Lowest level of a polyomino of 15 squares with repulsive walls

· A · · ·
· B C D ·
E F G H I
J K L M N
· O · · ·

In the union of these 15 unit squares, a particle has the energy ∫|∇ψ|² + ∮αψ², so that ∂ψ/∂n + αψ = 0 on the boundary. Here α = 3 on every wall. Bound the lowest eigenvalue λ, in the continuum. Which shared edges matter most to the lower bound?

Bounds are rounded outwards (lower ones down, upper ones up). Gaps and losses come from the printed bounds.

A constant ψ gives λ ≤ (3×20)/15 = 4. Along a straight run of squares, the energy per unit probability is at least the lowest level of an interval with the same length and end coefficients.

direction | runs | length | α at the ends | level ≥
along x | A, O | 1 | 3, 3 | 3.906
along x | BCD | 3 | 3, 3 | 0.741
along x | EFGHI, JKLMN | 5 | 3, 3 | 0.308
along y | ABFKO | 5 | 3, 3 | 0.308
along y | CGL, DHM | 3 | 3, 3 | 0.741
along y | EJ, IN | 2 | 3, 3 | 1.421

No square's two runs are cheaper than F's, so slicing gives λ ≥ 0.616.

From above, try a piecewise bilinear ψ with these corner values:

 ·  1  0  ·  ·  ·
 ·  2  5  5  1  ·
 1  7 18 18  7  1
 3 12 19 19 12  3
 1  5  6  6  4  1
 ·  0  0  ·  ·  ·

Summed over A to O, ∫|∇ψ|² = (76 + 844 + 1014 + 928 + 420 + 556 + 6 + 556 + 420 + 400 + 732 + 1014 + 808 + 402 + 184)/6 = 4180/3 and ∫ψ² = (178 + 2710 + 5268 + 2614 + 1398 + 7330 + 12324 + 7330 + 1398 + 1186 + 4326 + 6132 + 4180 + 1092 + 364)/36 = 28915/18. The integral of ψ² is 242 where α = 3. So λ ≤ 38148/28915 ≤ 1.320.

Hersch's method gives each shared edge its own number p, and adds p∫ψ² over that edge to the energy on one side and −p∫ψ² on the other, which changes nothing in total. Each square then separates into intervals with these Robin coefficients at their ends (α at walls), and λ is at least the lowest square's level. The table gives each interval's two coefficients and its ground state, with rounded constants and coordinates measured within the square, and adds up the exact levels, each rounded down.

square | x ends: ground state | y ends: ground state | level ≥
A | (3, 3): sin(1.98x + 0.58) | (−1.68, 3): sinh(1.64(1−y) + 0.62) | 3.906 − 2.702 = 1.204
B | (3, −0.18): sin(1.06x + 0.34) | (−0.6, 1.68): sin(0.230(1−y) + 0.14) | 1.129 + 0.052 = 1.181
C | (0.18, 0.31): cos(0.683x − 0.26) | (−0.41, 3): sin(0.844(1−y) + 0.27) | 0.467 + 0.713 = 1.180
D | (−0.31, 3): sin(0.949(1−x) + 0.31) | (−0.62, 3): sin(0.536(1−y) + 0.18) | 0.900 + 0.287 = 1.187
E | (3, −0.95): sinh(0.694x + 0.24) | (0.16, 3): sin(1.29(1−y) + 0.41) | −0.482 + 1.660 = 1.178
F | (0.95, −0.23): cos(0.634x − 0.98) | (0.25, 0.6): cos(0.877y − 0.28) | 0.402 + 0.769 = 1.171
G | (0.23, 0.28): cos(0.699x − 0.32) | (0.32, 0.41): cos(0.828y − 0.37) | 0.488 + 0.686 = 1.174
H | (−0.28, 0.99): sin(0.590(1−x) + 0.54) | (0.29, 0.62): cos(0.908y − 0.31) | 0.348 + 0.824 = 1.172
I | (−0.99, 3): sinh(0.764(1−x) + 0.26) | (0.24, 3): sin(1.33(1−y) + 0.42) | −0.584 + 1.772 = 1.188
J | (3, −0.74): sin(0.151x + 0.050) | (3, −0.16): sin(1.08y + 0.35) | 0.022 + 1.162 = 1.184
K | (0.74, −0.07): cos(0.709x − 0.81) | (1.68, −0.25): sin(0.821y + 0.45) | 0.502 + 0.673 = 1.175
L | (0.07, 0.24): cos(0.544x − 0.13) | (3, −0.32): sin(0.939y + 0.30) | 0.295 + 0.881 = 1.176
M | (−0.24, 0.68): cos(0.491x + 0.45) | (3, −0.29): sin(0.968y + 0.31) | 0.240 + 0.936 = 1.176
N | (−0.68, 3): sin(0.396(1−x) + 0.13) | (3, −0.24): sin(1.01y + 0.33) | 0.157 + 1.025 = 1.182
O | (3, 3): sin(1.98x + 0.58) | (3, −1.68): sinh(1.64y + 0.62) | 3.906 − 2.702 = 1.204

Hence λ ≥ 1.171, set by F. Subdividing tightens this. Each row below uses the optimal p on its grid for the lower bound, and Rayleigh–Ritz with piecewise biquadratic functions for the upper one. Graded parts grow as 1:3:5:… from both ends.

parts per side | numbers p | functions | lower | upper | gap/upper | time
1 | 20 | 81 | 1.177 | 1.198 | 1.8% | 10 ms
2 equal | 100 | 281 | 1.1864 | 1.1948 | 0.70% | 20 ms
4 graded | 440 | 1041 | 1.1917 | 1.1941 | 0.20% | 50 ms
8 graded | 1840 | 4001 | 1.19334 | 1.19396 | 0.052% | 0.3 s
16 graded | 7520 | 15681 | 1.19378 | 1.19395 | 0.014% | 0.8 s

The undivided squares give 1.177 with optimal p. Here one edge at a time is held at p = 0, a plain Neumann cut, and the others are re-optimized.

edge | size of its best p | λ ≥ | loss
K–O | 1.69 | 1.063 | 0.114
E–F | 0.95 | 1.092 | 0.085
H–I | 0.99 | 1.096 | 0.081
A–B | 1.69 | 1.121 | 0.056
B–F | 0.60 | 1.123 | 0.054
D–H | 0.62 | 1.124 | 0.053
C–G | 0.42 | 1.132 | 0.045
J–K | 0.74 | 1.137 | 0.040
G–L | 0.32 | 1.148 | 0.029
M–N | 0.68 | 1.152 | 0.025
G–H | 0.28 | 1.152 | 0.025
F–G | 0.23 | 1.160 | 0.017
H–M | 0.30 | 1.161 | 0.016
F–K | 0.25 | 1.164 | 0.013

No other edge costs more than the last row.